Quantum Max Cut on a graph with 10 vertices and 21 edges

On 10 qubits, hᵢⱼ = (1 − SWAPᵢⱼ)/2 projects on a singlet. Bound the top eigenvalue λ of Σ hᵢⱼ over the 21 edges 1–2, 1–5, 1–8, 2–3, 2–6, 2–10, 3–4, 3–7, 3–9, 4–5, 4–7, 4–10, 5–6, 5–9, 6–7, 6–9, 6–10, 7–8, 8–9, 8–10, 9–10.

Bounds are rounded outwards (lower ones down, upper ones up). Percentages come from the printed bounds, and the share of λ that the matching achieves is rounded down.

Any state's score bounds λ from below. A maximum cut, {1,3,5,7,10} | {2,4,6,8,9}, misses 1–5, 2–6, 3–7, 6–9, 8–9, and scores 16/2 as a product state. Singlets on the matching 1–8, 2–10, 3–9, 4–7, 5–6 leave 1/4 on the other edges, and score 5 + 16/4 = 9.

From above, a star of d edges has Σh ≤ (d+1)/2, so the positive parts of 2⟨h⟩ − 1 form a fractional matching. Its dual, yᵢ + yⱼ ≥ 1 with y = 1/2 on every vertex, gives λ ≤ (21 + 5)/2 = 13.

Squares of Hermitian operators are nonnegative, and expand by h² = h and {hᵢⱼ, hᵢₖ} = (hᵢⱼ + hᵢₖ − hⱼₖ)/2. Images are under the 6 symmetries generated by (4 7)(5 8)(6 10) and (2 5)(3 4)(9 10).
  (2 − (h₁,₂ + h₁,₅ + h₁,₈))² = 4 − 2(h₁,₂ + h₁,₅ + h₁,₈) − 0.5(h₂,₅ + h₂,₈ + h₅,₈), weight 21
  (9 − 5(h₂,₃ + h₃,₉) − 2(h₃,₄ + h₃,₇))² = 81 − 42.5(h₂,₃ + h₃,₉) − 20(h₃,₄ + h₃,₇) − 5(h₂,₄ + h₂,₇ + h₄,₉ + h₇,₉) − 12.5h₂,₉ − 2h₄,₇, weight 1, 3 images
  (3 − 2(h₂,₆ + h₂,₁₀ + h₆,₁₀))² = 9 − 6(h₂,₆ + h₂,₁₀ + h₆,₁₀), weight 7, 3 images
The weighted sum is ≥ 0, with constant 21×4 + 3×81 + 3×7×9 = 516. Dropping non-edges, each coefficient of −h should reach 42:
  1–2, 1–5, 1–8: 21×2 = 42
  2–3, 4–5, 7–8: 42.5
  2–6, 2–10, 5–6, 5–9, 8–9, 8–10: 7×6 = 42
  3–4, 3–7, 4–7: 2×20 + 2 = 42
  3–9, 4–10, 6–7: 42.5
  6–9, 6–10, 9–10: 7×6 = 42
So λ ≤ 516/42 < 12.2858.

Diagonalization certifies 10.83510 ≤ λ ≤ 10.83511. Measured from the lower end, the stars are 20% off and these squares 13%. At level k of a hierarchy, a semidefinite program finds the best sum of squares of degree-k polynomials in Paulis or swaps:
  Pauli level 1 (12 moments): λ ≤ 15.0678, 39% off
  swap level 1 (132 moments): λ ≤ 11.1713, 3.1% off
  Pauli level 2 (132 moments, 0.1 s): λ ≤ 11.0865, 2.3% off
  swap level 1 plus products of two edges (673 moments, 2 s): λ ≤ 10.83511, <0.001% off

Uncertified ⟨h⟩ at swap level 1 (in brackets, one of several top eigenstates, symmetrized), for one edge of each symmetry class: 0.59 (0.56) on 1–2, 0.62 (0.59) on 2–3, 0.49 (0.47) on 2–6, 0.45 (0.44) on 3–4, 0.68 (0.68) on 3–9, 0.40 (0.40) on 6–9. The relaxation puts 12.043 on the 36 pairs within {2…10}, where a total spin ≥ 1/2 allows (9 − 1)(9 + 3)/8 = 12. That constraint alone gives 11.1689, closing 1% of the gap.

Total spin 5 scores 0. For each lower total spin S, the top eigenvalue, and its bound from swap level 1 with ⟨hS²⟩ = S(S+1)⟨h⟩ imposed:
  S = 4, irrep [9,1], dimension 10 − 1 = 9: x/2 ≈ 3.607, where x³ − 15x² + 71x − 107 = 0; bound 3.660
  S = 3, irrep [8,2], dimension 45 − 10 = 35: 6.441; bound 6.726
  S = 2, irrep [7,3], dimension 120 − 45 = 75: 8.651; bound 9.034
  S = 1, irrep [6,4], dimension 210 − 120 = 90: 10.156; bound 10.529
  S = 0, irrep [5,5], dimension 252 − 210 = 42: 10.835; bound 11.163
Only S = 0 has a bound reaching λ.

By the printed squares alone, the matching achieves 9/12.2858 ≥ 73.2% of λ.